Staging in an intercalation compound, with V₂, V₃, V₄, V₅ and μ

Each gallery of an infinite layered host is empty or full, n = 0 or 1, and full galleries must be at least 2 apart. The energy is the sum over i of w = V₂nᵢ₋₂nᵢ + V₃nᵢ₋₃nᵢ + V₄nᵢ₋₄nᵢ + V₅nᵢ₋₅nᵢ − μnᵢ. Bound the least energy per gallery, E₀, over all sequences, for (V₂, V₃, V₄, V₅, μ) = (2, −1, 1, −1, 8), (2, 2, 2, 1, 7) and (3, −3, −1, −2, 3).

A sequence is a walk v → v′ on 13 states, the last five symbols, and w(x) is the cost of appending x, with × if that is forbidden. For any function u, u(v′) − u(v) telescopes, so E₀ ≥ min [w + u(v′) − u(v)] over all steps. Any cycle's mean cost is an upper bound, and the best u reaches the minimum mean cycle.

For (2, −1, 1, −1, 8), no step is cheaper than appending 1 to 10100, so E₀ ≥ −1 − 1 − 8 = −10.

v | w(0) | w(1)
00000 | 0 | −8
00001 | 0 | ×
00010 | 0 | −6
00100 | 0 | −9
00101 | 0 | ×
01000 | 0 | −7
01001 | 0 | ×
01010 | 0 | −5
10000 | 0 | −9
10001 | 0 | ×
10010 | 0 | −7
10100 | 0 | −10
10101 | 0 | ×

Write the state as abdeg. A linear program finds the best polynomial u of each degree.
Degree 1, 5 coefficients: u = (16e + 32g − 2a − b)/5 gives E₀ ≥ −17/5. Then no excess Δ = w + u(v′) − u(v) + 17/5 is negative:

v | u | Δ(0) | Δ(1)
00000 | 0 | 17/5 | 9/5
00001 | 32/5 | 1/5 | ×
00010 | 16/5 | 1/5 | 3/5
00100 | 0 | 16/5 | 3/5
00101 | 32/5 | 0 | ×
01000 | −1/5 | 16/5 | 13/5
01001 | 31/5 | 0 | ×
01010 | 3 | 0 | 7/5
10000 | −2/5 | 19/5 | 6/5
10001 | 6 | 3/5 | ×
10010 | 14/5 | 3/5 | 0
10100 | −2/5 | 18/5 | 0
10101 | 6 | 2/5 | ×

Δ vanishes along 00101 → 01010 → 10100 → 01001 → 10010 → 00101, which repeats (00101), with spacings 3 and 2, so E₀ = (V₂ + V₃ + 2V₅ − 2μ)/5 = −17/5. No other cycle ties. A cheapest fault, …(00101) 00100101 (00101)…, pays 3/5 on 10010 → 00100 and 3/5 on 00100 → 01001, or 6/5 in all. Now vary μ alone. As E₀ is concave, certificates at the crossings and limits (not shown) prove the whole table.

a ground state | E₀ | range
(0) | 0 | μ ≤ −1
(001) | (−1 − μ)/3 | −1 ≤ μ ≤ 2
(00101) | (−1 − 2μ)/5 | 2 ≤ μ ≤ 17
(01) | (3 − μ)/2 | μ ≥ 17

For (2, 2, 2, 1, 7), no step is cheaper than appending 1 to 00000, so E₀ ≥ −7.

v | w(0) | w(1)
00000 | 0 | −7
00001 | 0 | ×
00010 | 0 | −5
00100 | 0 | −5
00101 | 0 | ×
01000 | 0 | −5
01001 | 0 | ×
01010 | 0 | −3
10000 | 0 | −6
10001 | 0 | ×
10010 | 0 | −4
10100 | 0 | −4
10101 | 0 | ×

Karp's algorithm finds the cycle (001), which gives E₀ ≤ −5/3. Gaps are relative to the full range of the energy per gallery, from the minimum to the maximum mean cycle, 5/3.
Degree 1, 5 coefficients: u = (b + 2d + 8e + 14g)/3 gives E₀ ≥ −7/3, a gap of 40%.
Degree 2, 11 coefficients: u = (5a + 12b + 17d + 22e + 32g − 5ag − 2be − 7bg − 7dg)/6 gives E₀ ≥ −5/3. Then no excess Δ = w + u(v′) − u(v) + 5/3 is negative:

v | u | Δ(0) | Δ(1)
00000 | 0 | 5/3 | 0
00001 | 16/3 | 0 | ×
00010 | 11/3 | 5/6 | 0
00100 | 17/6 | 5/6 | 0
00101 | 7 | 0 | ×
01000 | 2 | 1/2 | 0
01001 | 37/6 | 0 | ×
01010 | 16/3 | 0 | 1/3
10000 | 5/6 | 5/6 | 1/6
10001 | 16/3 | 0 | ×
10010 | 9/2 | 0 | 1/6
10100 | 11/3 | 0 | 1/6
10101 | 7 | 0 | ×

Δ vanishes along 01001 → 10010 → 00100 → 01001, which repeats (001), which is stage 3, so E₀ = (V₃ − μ)/3 = −5/3. The only other such cycle, (000101), shares no state with it, so there is no residual entropy. Now vary μ alone.

a ground state | E₀ | range
(0) | 0 | μ ≤ 0
(000001) | −μ/6 | 0 ≤ μ ≤ 3
(00000101) | (1 − μ)/4 | 3 ≤ μ ≤ 5
(001) | (2 − μ)/3 | 5 ≤ μ ≤ 8
(01) | (4 − μ)/2 | μ ≥ 8

For (3, −3, −1, −2, 3), no step is cheaper than appending 1 to 10100, so E₀ ≥ −3 − 2 − 3 = −8.

v | w(0) | w(1)
00000 | 0 | −3
00001 | 0 | ×
00010 | 0 | 0
00100 | 0 | −6
00101 | 0 | ×
01000 | 0 | −4
01001 | 0 | ×
01010 | 0 | −1
10000 | 0 | −5
10001 | 0 | ×
10010 | 0 | −2
10100 | 0 | −8
10101 | 0 | ×

Karp's algorithm finds the cycle (001), which gives E₀ ≤ −2. Gaps are relative to the full range, 2.
Degree 1, 5 coefficients: u = (8g − 8d)/3 gives E₀ ≥ −8/3, a gap of 33%.
Degree 2, 11 coefficients: u = 2g + 2ae + 2ag − 2a − 2d − 2be gives E₀ ≥ −2. Then no excess Δ = w + u(v′) − u(v) + 2 is negative:

v | u | Δ(0) | Δ(1)
00000 | 0 | 2 | 1
00001 | 2 | 0 | ×
00010 | 0 | 0 | 2
00100 | −2 | 4 | 0
00101 | 0 | 0 | ×
01000 | 0 | 0 | 0
01001 | 2 | 0 | ×
01010 | −2 | 0 | 3
10000 | −2 | 4 | 1
10001 | 2 | 0 | ×
10010 | 0 | 0 | 0
10100 | −4 | 6 | 0
10101 | 0 | 0 | ×

Δ vanishes along 01001 → 10010 → 00100 → 01001, which repeats (001), which is stage 3, so E₀ = (V₃ − μ)/3 = −2. Other cycles, such as (00101), have no excess either. In all, 7 steps on 6 states lie on such cycles. The largest eigenvalue of their adjacency matrix is the root 1.1939 of x⁵ − x² − 1, whose logarithm, 0.177, is the residual entropy per gallery. Now vary μ alone.

a ground state | E₀ | range
(0) | 0 | μ ≤ −3
(001) | (−3 − μ)/3 | −3 ≤ μ ≤ 3
(00101) | (−4 − 2μ)/5 | 3 ≤ μ ≤ 18
(01) | (2 − μ)/2 | μ ≥ 18